Two-sided bounds on the four lowest ³D° levels of the two-electron ion with Z = 1.25

Two electrons move in continuous space around a fixed nucleus of charge 1.25. In atomic units,
H = p₁²/2 + p₂²/2 − 1.25/r₁ − 1.25/r₂ + 1/r₁₂.
The ³D° sector has L = 2, odd parity and antisymmetry in the positions of 1 and 2. It has no s orbitals, so its continuum starts at E∞ = −0.1953125, the 2p energy of the one-electron ion. Enclose its lowest levels E₁ ≤ E₂ ≤ E₃ ≤ E₄, relative to the binding energies Bₖ = E∞ − Eₖ.

Bounds and the final ranges are rounded outwards (lower ends down, upper ends up). Gaps, shortfalls and percentages in the text come from the printed numbers, unless stated otherwise.

Dropping the repulsion. Removing the positive term 1/r₁₂ lowers every level and leaves the hydrogenic energies −0.78125/n₁² − 0.78125/n₂², of which those with both particles above 2p lie in the continuum. So E₁ ≥ −0.2821181 (2p3d), E₂ ≥ −0.2441407 (2p4d), E₃ ≥ −0.2265625 (2p5d), E₄ ≥ −0.2170139 (2p6d) and E₅ ≥ −0.2112564 (2p7d). These products are antisymmetrized and coupled to L = 2. The radial functions begin 2p ∝ r exp(−0.625r), 3d ∝ r² exp(−(5/12)r), 4d ∝ r²(1 − (5/48)r) exp(−0.3125r), 5d ∝ r²(1 − (1/6)r + 0.00595r²) exp(−0.25r) and 6d ∝ r²(1 − (5/24)r + 0.0124r² − 2.15e-4r³) exp(−(5/24)r).

Bazley's projection. Part of the repulsion can be put back: summed over the lowest j of these states, Cauchy–Schwarz gives 1/r₁₂ ≥ Σ |m⟩(D⁻¹)ₘₙ⟨n| with Dₘₙ = ⟨m|r₁₂|n⟩. For 2p3d, 2p4d, 2p5d and 2p6d,
D ≈ [9.05, −2.63, −1.03, −0.602; −2.63, 17.3, −4.82, −1.87; −1.03, −4.82, 27.9, −7.51; −0.602, −1.87, −7.51, 41.0],
D⁻¹ ≈ [0.118, 0.0209, 0.00915, 0.00436; 0.0209, 0.0654, 0.0136, 0.00579; 0.00915, 0.0136, 0.0407, 0.00822; 0.00436, 0.00579, 0.00822, 0.0262],
whose diagonal keeps 90%, 88%, 85% and 78% of their mean repulsions 0.131, 0.0743, 0.0480 and 0.0335. Adding such a matrix, unrounded, to the j energies and diagonalizing gives the bounds below, for some of the j tried. States left out keep their energies, and are named in brackets where they set a bound.
j | up to | E₁ ≥ | E₂ ≥ | E₃ ≥ | E₄ ≥ | E₅ ≥
1 | 2p3d | −0.2441407 (2p4d) | −0.2265625 (2p5d) | −0.2170139 (2p6d) | −0.2112564 (2p7d) | −0.2075196 (2p8d)
2 | 2p4d | −0.2265625 (2p5d) | −0.2170139 (2p6d) | −0.2112564 (2p7d) | −0.2075196 (2p8d) | −0.2049576 (2p9d)
4 | 2p6d | −0.2112564 (2p7d) | −0.2075196 (2p8d) | −0.2049576 (2p9d) | −0.2031250 (2p10d) | −0.2017692 (2p11d)
5 | 2p7d | −0.2075196 (2p8d) | −0.2049576 (2p9d) | −0.2031250 (2p10d) | −0.2017692 (2p11d) | −0.2007379 (2p12d)
6 | 2p8d | −0.2049576 (2p9d) | −0.2031250 (2p10d) | −0.2017692 (2p11d) | −0.2007379 (2p12d) | −0.1999353 (2p13d)
26 | 2p28d | −0.1991279 | −0.1974036 | −0.1966315 | −0.1962415 (2p29d) | −0.1962200
27 | 2p29d | −0.1991279 | −0.1974036 | −0.1966315 | −0.1962200 | −0.1961806 (2p30d)
29 | 2p31d | −0.1991279 | −0.1974036 | −0.1966315 | −0.1962200 | −0.1960755 (2p32d)
31 | 2p33d | −0.1991279 | −0.1974036 | −0.1966315 | −0.1962200 | −0.1959884 (2p34d)
32 | 2p34d | −0.1991279 | −0.1974036 | −0.1966315 | −0.1962200 | −0.1959749
37 | 2p39d | −0.1991279 | −0.1974036 | −0.1966315 | −0.1962200 | −0.1959749

Temple and Lehmann. Take the bound on E₅, rounded down, as ρ = −0.195975. No level lies between E₄ and ρ, so (H − E₄)(H + 0.195975) ≥ 0. Any ψ with ⟨H⟩ < −0.195975 and variance σ² then gives E₄ ≥ ⟨H⟩ − σ²/(−0.195975 − ⟨H⟩). Temple's bound uses the fourth Rayleigh–Ritz function, and Lehmann's the function that maximizes the right-hand side, among
ψ = [Aw₂P(Ω) + Aw₁P(Ω − 2)] exp(−0.625r₁ − 0.037r₂) + Aw₂P(Ω − 2) exp(−0.72r₁ − 0.72r₂) − (1 ↔ 2),
where wⱼ = xⱼ + iyⱼ, A = w₁z₂ − z₁w₂, and each P(n) is any polynomial of degree n in r₁, r₂, r₁₂ (absent for n < 0). For φ = Aw₂ exp(−0.625r₁ − 0.037r₂), with θᵢ the angle at particle i,
Hφ/φ ≈ −0.195997 − 1.139/r₂ + 1/r₁₂,
[H, r₁₂]φ/φ ≈ −5/r₁₂ + 0.625 cos θ₁ + 0.037 cos θ₂ + w₁/(w₂r₁₂),
so a factor 1 + 0.25r₁₂ cancels φ's pole at r₁₂ = 0. The table gives the Ritz upper bound, that function's variance, the two lower bounds, and the gap from Lehmann to Ritz.
Ω | terms | Ritz | σ² | Temple | Lehmann | gap/B₄ | seconds
1 | 4 | −0.04140 | 0.0163 | – | – | – | 0.03
2 | 12 | −0.08589 | 6.94e-4 | – | – | – | 0.07
3 | 28 | −0.19616 | 3.68e-7 | −0.1982 | −0.19638 | 0.25 | 0.1
4 | 55 | −0.196193 | 7.76e-7 | −0.1998 | −0.196239 | 0.051 | 0.3
5 | 96 | −0.196201 | 8.47e-7 | −0.2000 | −0.196221 | 0.022 | 0.7
6 | 154 | −0.196205 | 5.92e-7 | −0.1988 | −0.196220 | 0.017 | 2
7 | 232 | −0.196206 | 3.07e-7 | −0.1976 | −0.196220 | 0.016 | 6
Up to Ω = 2 the Ritz value exceeds −0.195975, so no lower bound is given. Interval arithmetic certifies −0.196220 ≤ E₄ ≤ −0.196206, and the upper bound gives the scale B₄ ≈ 0.000894.

A certificate of 11 terms:
ψ = (1 − 0.057r₂ − 0.001r₁₂ + 0.00087r₂² + 0.000022r₂r₁₂ − 0.0000037r₂³ − 0.0000001r₂²r₁₂) Aw₂ exp(−0.625r₁ − 0.037r₂) + (−0.00031) Aw₁ exp(−0.625r₁ − 0.037r₂) + (−1.8r₂ − 0.52r₁ + 1.8r₁₂) Aw₂ exp(−0.72r₁ − 0.72r₂) − (1 ↔ 2)
has ⟨H⟩ ≈ −0.196247 and σ² ≈ 3.48e-8. Subtracting 3.48e-8/0.000272 gives E₄ ≥ −0.19638, which is 0.19 B₄ short of the upper bound. Refitting without each term in turn, with unrounded coefficients, multiplies the shortfall by 1.3, 1.6, 1.0, 2.0, 1.0, 2.5, 1.0, 1.0, 1.0, 1.0, 1.0. With so few terms the bound is still weaker than Bazley's −0.1962200.

Lehmann's bound on E₄ at Ω = 5, with other proved values of ρ, each rounded down, and its shortfall from the upper bound −0.196206:
level that ρ bounds, and how | ρ | E₄ ≥ | shortfall/B₄
E₅, Bazley, j = 27 | −0.1961806 | −0.19657 | 0.41
E₅, as above | −0.195975 | −0.196221 | 0.017

Level 3. The lower bound on E₄ now serves as ρ = −0.19622, with
ψ = [Aw₂P(Ω) + Aw₁P(Ω − 2)] exp(−0.625r₁ − 0.044r₂) + Aw₂P(Ω − 2) exp(−0.72r₁ − 0.72r₂) − (1 ↔ 2). Its first term has Hφ/φ ≈ −0.19628 − 1.118/r₂ + 1/r₁₂.
Ω | terms | Ritz | σ² | Temple | Lehmann | gap/B₃ | seconds
1 | 4 | −0.0671 | 0.00343 | – | – | – | 0.02
2 | 12 | −0.19653 | 6.66e-7 | −0.1987 | −0.19693 | 0.31 | 0.1
3 | 28 | −0.196586 | 1.34e-6 | −0.2003 | −0.196669 | 0.064 | 0.2
4 | 55 | −0.196598 | 1.51e-6 | −0.2006 | −0.196631 | 0.025 | 0.5
5 | 96 | −0.196604 | 1.15e-6 | −0.1996 | −0.196630 | 0.020 | 1
6 | 154 | −0.196607 | 6.25e-7 | −0.1983 | −0.196630 | 0.018 | 2
7 | 232 | −0.196609 | 2.59e-7 | −0.19728 | −0.196629 | 0.015 | 6
Up to Ω = 1 the Ritz value exceeds −0.19622, so no lower bound is given. So −0.196629 ≤ E₃ ≤ −0.196609, and the upper bound gives the scale B₃ ≈ 0.001297.

A certificate of 10 terms:
ψ = (1 − 0.0996r₂ − 0.00425r₁₂ + 0.00223r₂² + 0.000113r₂r₁₂ − 0.000013r₂³ + 0.0000000000951r₁r₂² − 0.000000655r₂²r₁₂) Aw₂ exp(−0.625r₁ − 0.044r₂) + (−1.9r₂ + 1.09r₁₂) Aw₂ exp(−0.72r₁ − 0.72r₂) − (1 ↔ 2)
has ⟨H⟩ ≈ −0.1964338 and σ² ≈ 5.04e-8. Subtracting 5.04e-8/0.0002138 gives E₃ ≥ −0.196670, which is 0.047 B₃ short of the upper bound. Refitted without each term in turn, the shortfall grows by factors of 1.3, 2.0, 1.2, 3.2, 1.3, 5.0, 1.0, 1.4, 1.0, 1.0. With so few terms the bound is still weaker than Bazley's −0.1966315.

Uncertified moments of three trial functions for E₃, where a cusp is the mean logarithmic slope of ψ/A at contact:
function | Ritz, Ω = 2 | Lehmann, Ω = 2 | Ritz, Ω = 7
⟨r₁⟩ = ⟨r₂⟩ | 83.32 | 80.53 | 68.30
⟨r₁₂⟩ | 162.7 | 157.1 | 132.7
⟨1/r₁₂⟩ | 0.007557 | 0.006795 | 0.01048
cusp in r₁ (Kato's value: −0.625) | −0.6250 | −0.6250 | −0.6250

Level 2. The lower bound on E₃ now serves as ρ = −0.196629, with
ψ = [Aw₂P(Ω) + Aw₁P(Ω − 2)] exp(−0.625r₁ − 0.055r₂) + Aw₂P(Ω − 2) exp(−0.72r₁ − 0.72r₂) − (1 ↔ 2). Its first term has Hφ/φ ≈ −0.196825 − 1.085/r₂ + 1/r₁₂.
Ω | terms | Ritz | σ² | Temple | Lehmann | gap/B₂ | seconds
1 | 4 | −0.19725 | 1.56e-6 | −0.1998 | −0.19809 | 0.41 | 0.04
2 | 12 | −0.19732 | 2.66e-6 | −0.2012 | −0.19750 | 0.088 | 0.1
3 | 28 | −0.197338 | 2.68e-6 | −0.2012 | −0.197393 | 0.027 | 0.2
4 | 55 | −0.197348 | 2.06e-6 | −0.2003 | −0.197393 | 0.022 | 0.6
5 | 96 | −0.197355 | 1.16e-6 | −0.1990 | −0.197392 | 0.018 | 1
6 | 154 | −0.197357 | 4.65e-7 | −0.19800 | −0.197390 | 0.016 | 2
7 | 232 | −0.197358 | 1.44e-7 | −0.19756 | −0.197384 | 0.013 | 6
At Ω = 2, by the unrounded values, Lehmann gives up about 2.9e-4 in ⟨H⟩ to cut σ² from 2.66e-6 to 1.87e-7. So −0.197384 ≤ E₂ ≤ −0.197358, and the upper bound gives the scale B₂ ≈ 0.002046.

A certificate of 9 terms:
ψ = (r₂ + 0.47r₁₂ + 0.077r₂² − 0.1r₁r₂ + 0.1r₁r₁₂ − 0.0038r₁₂² − 0.0016r₂³ + 0.0016r₁r₂² − 0.0016r₁r₂r₁₂) Aw₂ exp(−0.625r₁ − 0.055r₂) − (1 ↔ 2)
has ⟨H⟩ ≈ −0.1968981 and σ² ≈ 1.336e-7. Subtracting 1.336e-7/0.0002691 gives E₂ ≥ −0.197395, which is 0.018 B₂ short of the upper bound. Refitted without each term in turn, the shortfall grows by factors of 1.1, 1.5, 1.4, 1.5, 1.5, 1.6, 4.2, 1.6, 1.6.

Where the slack in E₂ is. By quadrature, each range of the larger distance holds these shares of the Ritz function's probability and variance:
max(r₁, r₂) | probability at Ω = 5 | σ² at Ω = 2 | σ² at Ω = 5
below 2 | < 0.1% | 0.1% | 11.4%
2 to 10 | 0.2% | 25.9% | 42.3%
10 to 80 | 46.5% | 67.1% | 37.0%
80 to 200 | 53.3% | 6.9% | 5.3%
above 200 | < 0.1% | < 0.1% | 4.0%

Level 1. The lower bound on E₂, rounded down, now serves as ρ = −0.19739, with
ψ = [Aw₂P(Ω) + Aw₁P(Ω − 2)] exp(−0.625r₁ − 0.16r₂) + Aw₂P(Ω − 2) exp(−0.72r₁ − 0.72r₂) − (1 ↔ 2). Its first term has Hφ/φ ≈ −0.20811 − 0.77/r₂ + 1/r₁₂.
Ω | terms | Ritz | σ² | Temple | Lehmann | gap/B₁ | seconds
0 | 1 | −0.1966 | 9.79e-5 | – | – | – | 0.04
1 | 4 | −0.198495 | 8.82e-6 | −0.2065 | −0.2059 | 2.0 | 0.05
2 | 12 | −0.198888 | 3.76e-6 | −0.2014 | −0.19966 | 0.21 | 0.1
3 | 28 | −0.198984 | 1.04e-6 | −0.19964 | −0.19911 | 0.034 | 0.2
4 | 55 | −0.199005 | 2.92e-7 | −0.19919 | −0.199019 | 0.0038 | 0.5
5 | 96 | −0.1990091 | 5.64e-8 | −0.199044 | −0.1990109 | 4.9e-4 | 1
6 | 154 | −0.19900972 | 9.59e-9 | −0.1990157 | −0.19900994 | 6.0e-5 | 3
7 | 232 | −0.199009799 | 1.35e-9 | −0.19901064 | −0.199009826 | 7.3e-6 | 7
Up to Ω = 0 the Ritz value exceeds −0.19739, so no lower bound is given. At Ω = 2, by the unrounded values, Lehmann gives up about 5.3e-5 in ⟨H⟩ to cut σ² from 3.76e-6 to 1.18e-6. So −0.199009826 ≤ E₁ ≤ −0.199009799, and the upper bound gives the scale B₁ ≈ 0.003697.

A certificate of 8 terms:
ψ = (1 + 0.084r₂ + 0.18r₁₂ − 0.012r₁r₂ − 0.0091r₂r₁₂ + 0.012r₁r₁₂ + 0.00027r₂³ + 0.00015r₂²r₁₂) Aw₂ exp(−0.625r₁ − 0.16r₂) − (1 ↔ 2)
has ⟨H⟩ ≈ −0.198967 and σ² ≈ 4.77e-7. Subtracting 4.77e-7/0.001577 gives E₁ ≥ −0.19927, which is 0.070 B₁ short of the upper bound. Refitted without each term in turn, the shortfall grows by factors of 1.9, 1.6, 3.2, 4.2, 2.0, 4.2, 12, 1.7. With so few terms the bound is still weaker than Bazley's −0.1991279.

What mattered for E₁. With the space at Ω = 5 restricted in one way at a time, the unrounded bounds lie this far from the unrounded Ritz value at Ω = 7, in units of B₁:
restriction | terms | Ritz above | Lehmann below
full space | 96 | 1.7e-4 | 2.9e-4
without exp(−0.72r₁ − 0.72r₂) | 76 | 3.2e-4 | 0.0024
no r₁₂ in P | 41 | 0.015 | 0.32
even powers of r₁₂ in P | 60 | 4.3e-4 | 0.046
P linear in r₁₂ | 68 | 1.8e-4 | 0.0013
P quadratic in r₁₂ | 84 | 1.7e-4 | 3.1e-4
only the factor Aw₂ | 76 | 1.9e-4 | 0.0019
exact cusps for each factor and exponential | 69 | 3.1e-4 | 0.0016

Bazley's slack. At j = 37, with an eigenvector of about 0.657 2p5d − 0.519 2p4d − 0.471 2p6d + 0.20 2p7d + …, the bound E₁ ≥ −0.1991279 falls short of the best upper bound by 0.032 B₁. By the unrounded bounds, adding the single state 3p3d recovers 0.12% of the shortfall, 3p4d 3.1%, 3d4p 9.4%, 3d4f 37%, 4p4d 0.45% and 4d4f 4.8%. These gains needn't add, and these states together recover 53%.

What follows. Far out, the outer electron feels −0.25/r, so B = 0.03125/ν² defines an effective quantum number ν. One unit of energy is about 27.211 eV, and the approximate values come from the lower ends. The last 3 columns show how far each lower bound falls short of the best upper one, divided by that level's scale.
k | Bₖ | ≈ Bₖ in eV | ν | no repulsion | Bazley | Lehmann
1 | 0.003697299 to 0.003697326 | 0.101 | 2.907 to 2.908 | 22 | 0.032 | 7.3e-6
2 | 0.002045 to 0.002072 | 0.0556 | 3.88 to 3.91 | 23 | 0.022 | 0.013
3 | 0.001296 to 0.001317 | 0.0353 | 4.87 to 4.92 | 23 | 0.017 | 0.015
4 | 0.000893 to 0.000908 | 0.0243 | 5.86 to 5.92 | 23 | 0.016 | 0.016